Free energy of the spin-½ transverse-field Ising ferromagnet on the body-centred cubic lattice with two types of bond at T = 4

The infinite body-centred cubic lattice has a site at each integer (x,y,z). Sites that differ by (1,0,0) or (0,1,0) share a bond of type 1, and those that differ by (0,0,1) or (1,1,1) share a bond of type 2. Each site has Pauli matrices X, Y, Z, and H is the sum of −XᵢXⱼ over bonds of type 1, −(1/2) XᵢXⱼ over bonds of type 2 and −3 Zᵢ over sites. Bound f = −T ln tr e^(−H/T) per site.

Bounds are rounded outwards (lower ones down, upper ones up). Gaps and their scale Δ come from the printed numbers, and Δ is rounded up.

Cover the lattice with copies of a tile of N sites. The product of their Gibbs states gives Nf ≤ −T ln tr e^(−H_tile/T) + ⟨cut bonds⟩ (Gibbs–Bogoliubov).

The tile 1 = (0,−1,0), 2 = (0,0,0), repeated by (1,0,0), (0,2,0) and (0,0,1), has these levels.
even number of ↓: on ↑↑, ↓↓, [−6, −1; −1, 6] gives −√37, √37
odd number of ↓: on ↑↓, ↓↑, [0, −1; −1, 0] gives −1, 1
The trace is e^(1.52069) + e^(1/4) + e^(−1/4) + e^(−1.5207) ≈ 6.8568, and the cut bonds average zero, so f ≤ −3.8504.

The tile 1 = (0,−1,0), 2 = (0,0,0), 3 = (0,1,0), repeated by (1,0,0), (0,3,0) and (0,0,1), has these levels.
even number of ↓: on ↑↑↑, ↑↓↓, ↓↑↓, ↓↓↑, [−9, −1, 0, −1; −1, 3, −1, 0; 0, −1, 3, −1; −1, 0, −1, 3] gives −9.167, 1.676, 3, 4.490
odd number of ↓: on ↑↑↓, ↑↓↑, ↓↑↑, ↓↓↓, [−3, −1, 0, −1; −1, −3, −1, 0; 0, −1, −3, −1; −1, 0, −1, 9] gives −4.490, −3, −1.676, 9.167
With them unrounded, the trace is e^(2.29) + e^(1.12) + e^(3/4) + e^(0.42) + e^(−0.42) + … ≈ 18.158, so f ≤ −3.8654.

The tile 1 = (0,0,0), 2 = (1,0,0), 3 = (0,1,0), 4 = (1,1,0), repeated by (2,0,0), (0,2,0) and (0,0,1), has these levels.
even number of ↓: the characteristic polynomial has the factor E⁴ − 160E² + 1152, and the levels are −12.347, −2.749, 0 (×4), 2.749, 12.347
odd number of ↓: −2 − 2√10, −6 (×2), 2 − 2√10, −2 + 2√10, 6 (×2), 2 + 2√10
With them unrounded, the trace is e^(3.09) + e^(2.08) + 2e^(3/2) + e^(1.08) + e^(0.69) + … ≈ 49.277, so f ≤ −3.8974.

These are the bounds from the tiles found to keep the most squared coupling, with times that leave out that search.
N | bonds kept | f ≤ | time
2 | 1 of 8 | −3.8504 | 0.01 s
3 | 2 of 12 | −3.8654 | <0.01 s
4 | 4 of 16 | −3.8974 | <0.01 s
6 | 7 of 24 | −3.9132 | 0.01 s
8 | 10 of 32 | −3.9211 | 0.02 s
9 | 12 of 36 | −3.9293 | 0.07 s

Now order the sites by z, then y, then x. Give each a shield, a few earlier sites, and let h be its bonds to earlier sites plus its field. By strong subadditivity, f is at least the mean over sites of ⟨h⟩ − T[S(site and shield) − S(shield)]. Each term alone is at least −T ln λmax(R), where R is e^(−h/T) traced over the site.
(0,0,0) has the earlier neighbours (−1,0,0), (0,−1,0), (0,0,−1), (−1,−1,−1), and R has eigenvalues 2.589 (×4), 2.658 (×6), 2.869 (×4), 3.235 (×2). Its shield then grows by (1,−1,0).
So −4 ln(3.235) gives f ≥ −4.70. The Markov entropy decomposition instead minimizes that mean over density matrices that agree wherever their images under H's symmetries overlap, with shields grown to k sites. Its gap to the best tiling's f ≤ −3.9293 is given relative to Δ = 1.58, the most that the best lower bound lets f lie below −T ln 2.
k | unknown averages | f ≥ | gap/Δ | time
4 | 167 | −4.4922 | 36% | 0.4 s
5 | 906 | −4.3519 | 27% | 10 s

These are some uncertified averages in the density matrices that attain those bounds, with a dash where none of them holds the sites.
average | k = 4 | k = 5
⟨XX⟩ on (0,0,0), (1,0,0) | 0.486 | 0.414
⟨XX⟩ on (0,0,0), (0,0,1) | 0.480 | 0.449
⟨Z⟩ on (0,0,0) | 0.457 | 0.497
⟨XX⟩ on (0,0,0), (1,−1,0) | 0.791 | 0.405
⟨XX⟩ on (−1,0,0), (0,0,−1) | 0.792 | 0.632
⟨XX⟩ on (−1,0,0), (−1,−1,−1) | 0.792 | 0.632
⟨XX⟩ on (−1,0,0), (1,−1,0) | – | 0.756
⟨XX⟩ on (0,0,−1), (−1,−1,−1) | 0.794 | 0.729
⟨XX⟩ on (0,0,−1), (1,−1,0) | – | 0.632

For comparison, the high-temperature series −T ln 2 − (23/4)T⁻¹ + (1043/96)T⁻³ is no bound. It is set beside the bounds on f here.
T | k = 4 ≥ | tiles ≤ | series
16 | −11.638 | −11.410 | −11.447
8 | −6.570 | −6.171 | −6.243
4 | −4.493 | −3.929 | −4.040
2 | −3.866 | −3.238 | −2.903
1 | −3.774 | −3.126 | 4.421